Intermediate Hamiltonians for the exponential-cosine screened Coulomb potential in two dimensions

In the continuum in two dimensions, H = −½∇² + V(r) in atomic units, with V(r) = −e^(−0.1r) cos(0.1r)/r. Bound the lowest level E with |m| = 1, by splitting off a solvable Coulomb Hamiltonian H₀ and projecting the rest on N functions. Errors, in brackets, are relative to the binding energy.

Bounds are rounded outwards (lower ones down, upper ones up), and the Sturmians' κ and Z in the safe direction. Errors come from the printed numbers.

Write H = H₀ + W with W > 0. By Cauchy–Schwarz, W ≥ Σ|i⟩(B⁻¹)ᵢⱼ⟨j| for any N functions, where Bᵢⱼ = ⟨i|1/W|j⟩. Bazley takes H₀'s lowest eigenstates, so the levels are bounded below by those of an N×N matrix, but capped at the first level of H₀ that is left out. Ritz's upper bound uses ⟨i|W|j⟩ in place of B⁻¹. Integrals and eigenvalues are enclosed in interval arithmetic, and errors are measured from the middle of a validated node count's interval. The tables give that matrix's lowest eigenvalue, the cap, and the resulting bounds.

For |m| = 1, −0.125264156 < E < −0.125264154, and the next level is between −0.0005889 and −0.0005888. The base potential −1/r leaves W = 1/r − cos(0.1r)e^(−0.1r)/r. H₀'s levels begin −2/9, −0.08 and −2/49, and its first two reduced radial functions are r^(3/2) e^(−2r/3) and (1 − 4r/15)r^(3/2) e^(−2r/5). In the first, ⟨1/W⟩ ≈ 10.3171845, whose inverse 0.09692567 replaces ⟨W⟩ = 77776484/801765089 ≈ 0.0970066. For N = 2, with normalized functions, B ≈ [[10.31718, −0.2646059], [−0.2646059, 12.29511]] and B⁻¹ ≈ [[0.0969792, 0.00208711], [0.00208711, 0.0813781]].
N | matrix's lowest | cap | lower | Ritz | lower, next level
1 | −0.1252966 | −0.08 | −0.125297 (0.026%) | −0.125215 (0.039%) | −0.0800 (13500%)
2 | −0.1252774 | −2/49 | −0.125278 (0.011%) | −0.1252550 (0.0073%) | −0.0409 (6850%)
3 | −0.12527399 | −2/81 | −0.1252740 (0.0079%) | −0.1252588 (0.0043%) | −0.0247 (4090%)
4 | −0.12527277 | −2/121 | −0.1252728 (0.0069%) | −0.1252599 (0.0034%) | −0.0166 (2720%)
6 | −0.12527184 | −2/225 | −0.1252719 (0.0062%) | −0.1252607 (0.0028%) | −0.00889 (1410%)

Bound Coulomb states are not complete, but the Sturmians Sₙ, which are r^(3/2) e^(−κr) times Laguerre polynomials orthonormal in the weight 1/r, are. With a base −Z/r, they make H₀ + ½κ² diagonal, with entries κ(n + 1.5) − Z for n = 0, 1, …. Projecting W on Sₙ/r then proves E ≥ −½κ² if that diagonal plus B⁻¹ is positive, and no omitted entry is negative. Any Z ≥ 1 keeps W positive, and Z is taken about as large as the omitted entries allow. The Ritz column uses its own κ, at which −½κ² is its result. For N = 1, κ = 0.5033 and Z = 1.25 give the entries −0.49505 and 0.00825, and B⁻¹ ≈ 0.495072 lifts the first to 0.000022. For N = 2, κ = 0.5006 and Z = 1.75 give the entries −0.9991, −0.4985 and 0.0021. Then B ≈ [[0.98563280, 0.13062494], [0.13062494, 0.88841389]], and the sum [[0.03563951, −0.1521394], [−0.1521394, 0.6494708]] has determinant 4.2×10⁻⁷.
N | κ | Z | lower | Sturmian Ritz | time
1 | 0.5033 | 1.25 | −0.1267 (1.1%) | −0.106 (15%) | 40 ms
2 | 0.5006 | 1.75 | −0.125301 (0.029%) | −0.1239 (1.1%) | 0.1 s
3 | 0.5005349 | 2.2 | −0.1252676 (0.0028%) | −0.125185 (0.063%) | 0.2 s
4 | 0.50052824 | 2.7 | −0.12526426 (0.000084%) | −0.1252606 (0.0028%) | 0.5 s
From below, three Sturmians beat the best result with six bound states.